A sum of squares for the Majorana–Hubbard model on a tree of six sites

The γᵢ are Hermitian, with γᵢγⱼ + γⱼγᵢ = 2δᵢⱼ, and act on 8 states, of both fermion parities. A string is a Hermitian product such as iγ₁γ₂, and squares to 1. Enclose the lowest eigenvalue E₀ of
  (a) H = 2iγ₁γ₂ − 2iγ₂γ₃ + 2iγ₃γ₄ + 2iγ₄γ₅ + 2iγ₄γ₆ − γ₁γ₂γ₃γ₄ − γ₂γ₃γ₄γ₅ − γ₂γ₃γ₄γ₆
  (b) H = iγ₁γ₂ + iγ₂γ₃ + 3iγ₃γ₄ + 3iγ₄γ₅ + 3iγ₄γ₆ + γ₁γ₂γ₃γ₄ + γ₂γ₃γ₄γ₅ + γ₂γ₃γ₄γ₆

Bounds are rounded outwards (lower ones down, upper ones up). Unless stated otherwise, percentages come from the rounded numbers as printed.

(a) Giving each term its own lowest eigenvalue, E₀ ≥ −13. The aim is to write the energy as a constant plus squares A†A, whose means cannot be negative. H is unchanged by the site permutation (5 6). Average the ground state over the group that this generates, and write ≃ between operators that then have equal means. Then H ≃ 2iγ₁γ₂ − 2iγ₂γ₃ + 2iγ₃γ₄ + 4iγ₄γ₅ − γ₁γ₂γ₃γ₄ − 2γ₂γ₃γ₄γ₅. Take
  A₁ = 1 + 9iγ₄γ₅ + 6γ₂γ₃γ₄γ₆ − 4γ₁γ₅ + 6γ₃γ₅ + 4γ₁γ₆ + 9γ₅γ₆ + iγ₂γ₅ + iγ₂γ₆ + 6iγ₁γ₂γ₃γ₅ − 2iγ₁γ₃γ₄γ₅ − 4iγ₁γ₂γ₃γ₆ − 2iγ₁γ₃γ₄γ₆
    A₁†A₁ = 329 + 18iγ₄γ₅ + 12γ₂γ₃γ₄γ₆ − 16iγ₂γ₅ + 20iγ₂γ₆ + 96iγ₃γ₄ + 162iγ₄γ₆ − 50γ₂γ₄γ₅γ₆ − 52γ₁γ₂γ₃γ₄ − 64γ₁γ₃γ₅γ₆ − 108γ₂γ₃γ₄γ₅ + 96iγ₁γ₂ − 92iγ₂γ₃ ≃ 329 + 180iγ₄γ₅ − 96γ₂γ₃γ₄γ₅ + 4iγ₂γ₅ + 96iγ₃γ₄ − 52γ₁γ₂γ₃γ₄ + 96iγ₁γ₂ − 92iγ₂γ₃
Let W = A₁†A₁, and compare it with the energy term by term:
operator | coefficient in W | in 48H
iγ₁γ₂ | 96 | 96
iγ₂γ₃ | −92 | −96
iγ₃γ₄ | 96 | 96
iγ₄γ₅ | 180 | 192
γ₁γ₂γ₃γ₄ | −52 | −48
γ₂γ₃γ₄γ₅ | −96 | −96
iγ₂γ₅ | 4 | 0
1 | 329 | 0
So 48H ≃ W − 329 − 4iγ₂γ₃ + 12iγ₄γ₅ + 4γ₁γ₂γ₃γ₄ − 4iγ₂γ₅. As ⟨W⟩ ≥ 0 and no string's mean exceeds 1 in size, E₀ ≥ (−329 − 4 − 12 − 4 − 4)/48 = −353/48 ≥ −7.3542.

For an upper bound, start from the uniform mixture with iγ₂γ₃ = 1, iγ₄γ₅ = −1. With c = cos θ and s = sin θ, U = exp(iθG/2) has U†PU = cP + i·sPG if P anticommutes with G. Apply U in turn for
  G = iγ₅γ₆, c₁ = 21/29, s₁ = 20/29
  G = iγ₁γ₃, c₂ = 15/17, s₂ = −8/17
  G = iγ₂γ₄, c₃ = 24/25, s₃ = 7/25
Only products of the fixed strings have nonzero means in the starting state, so ⟨iγ₁γ₂⟩ = s₂c₃ = −192/425, ⟨iγ₂γ₃⟩ = c₂c₃ = 72/85, ⟨iγ₃γ₄⟩ = −c₂s₃ = −21/85, ⟨iγ₄γ₅⟩ = −c₁c₃ = −504/725, ⟨iγ₄γ₆⟩ = −s₁c₃ = −96/145, ⟨γ₁γ₂γ₃γ₄⟩ = 0, ⟨γ₂γ₃γ₄γ₅⟩ = c₁c₂ = 315/493, ⟨γ₂γ₃γ₄γ₆⟩ = s₁c₂ = 300/493. This gives ⟨H⟩ = 2·(−192/425) − 2·(72/85) + 2·(−21/85) + 2·(−504/725) + 2·(−96/145) − 315/493 − 300/493 ≤ −7.0537.

Hence −7.3542 ≤ E₀ ≤ −7.0537, a gap of 4.3% of the trial energy's depth below the spectrum's mean (at 0). Numerically (uncertified) E₀ ≈ −7.0618, so the lower bound has 97% of the slack.

(b) Term by term, E₀ ≥ −14. Average as before. Then H ≃ iγ₁γ₂ + iγ₂γ₃ + 3iγ₃γ₄ + 6iγ₄γ₅ + γ₁γ₂γ₃γ₄ + 2γ₂γ₃γ₄γ₅. Take
  A₁ = 4 − 3iγ₄γ₅ + 9γ₂γ₃γ₄γ₅ + 3γ₁γ₅ + 4γ₅γ₆ + 3iγ₁γ₂γ₃γ₅ − 4iγ₁γ₃γ₄γ₅
    A₁†A₁ = 156 − 24iγ₄γ₅ + 72γ₂γ₃γ₄γ₅ + 72iγ₂γ₃ − 72iγ₁γ₄ − 24iγ₄γ₆ + 72γ₁γ₂γ₃γ₄ + 72γ₂γ₃γ₄γ₆ + 72iγ₁γ₂ − 24iγ₃γ₄ ≃ 156 − 48iγ₄γ₅ + 144γ₂γ₃γ₄γ₅ + 72iγ₂γ₃ − 72iγ₁γ₄ + 72γ₁γ₂γ₃γ₄ + 72iγ₁γ₂ − 24iγ₃γ₄
  A₂ = 3γ₄ − 5iγ₃ − γ₁γ₃γ₄ + 3γ₃γ₄γ₅ + 3γ₃γ₄γ₆
    A₂†A₂ = 53 + 30iγ₃γ₄ + 10iγ₁γ₄ + 30iγ₄γ₅ + 30iγ₄γ₆ ≃ 53 + 30iγ₃γ₄ + 10iγ₁γ₄ + 60iγ₄γ₅
Let W = A₁†A₁ + 8A₂†A₂:
operator | in W | in 72H
iγ₁γ₂ | 72 | 72
iγ₂γ₃ | 72 | 72
iγ₃γ₄ | −24 + 8·30 = 216 | 216
iγ₄γ₅ | −48 + 8·60 = 432 | 432
γ₁γ₂γ₃γ₄ | 72 | 72
γ₂γ₃γ₄γ₅ | 144 | 144
iγ₁γ₄ | −72 + 8·10 = 8 | 0
1 | 156 + 8·53 = 580 | 0
So 72H ≃ W − 580 − 8iγ₁γ₄. Thus E₀ ≥ (−580 − 8)/72 = −49/6 ≥ −8.1667.

For an upper bound, start from the uniform mixture with iγ₃γ₄ = iγ₂γ₆ = −1. Apply U in turn for
  G = iγ₃γ₆, c₁ = 3/5, s₁ = −4/5
  G = iγ₅γ₆, c₂ = 21/29, s₂ = −20/29
  G = iγ₁γ₆, c₃ = 12/13, s₃ = 5/13
  G = γ₁γ₃γ₄γ₆, c₄ = 24/25, s₄ = 7/25
Then ⟨iγ₁γ₂⟩ = −c₁c₂s₃c₄ − c₂c₃s₄ = −252/725, ⟨iγ₂γ₃⟩ = s₁c₄ = −96/125, ⟨iγ₃γ₄⟩ = −c₁ = −3/5, ⟨iγ₄γ₅⟩ = −s₁s₂c₄ = −384/725, ⟨iγ₄γ₆⟩ = s₁c₂c₃ = −1008/1885, ⟨γ₁γ₂γ₃γ₄⟩ = −c₂s₃c₄ − c₁c₂c₃s₄ = −17892/47125, ⟨γ₂γ₃γ₄γ₅⟩ = s₂ = −20/29, ⟨γ₂γ₃γ₄γ₆⟩ = −c₂c₃c₄ + c₁c₂s₃s₄ = −5607/9425. This gives ⟨H⟩ = −252/725 − 96/125 + 3·(−3/5) + 3·(−384/725) + 3·(−1008/1885) − 17892/47125 − 20/29 − 5607/9425 ≤ −7.7730.

Hence −8.1667 ≤ E₀ ≤ −7.7730, a gap of 5.1% of the trial energy's depth below the spectrum's mean (at 0). Numerically E₀ ≈ −8.0000, so the upper bound has 58% of the slack. Of the unrounded lower bound's slack in the ground state, in shares rounded to add up, the squares in turn hold 14%, 10%, and the leftover terms 76%.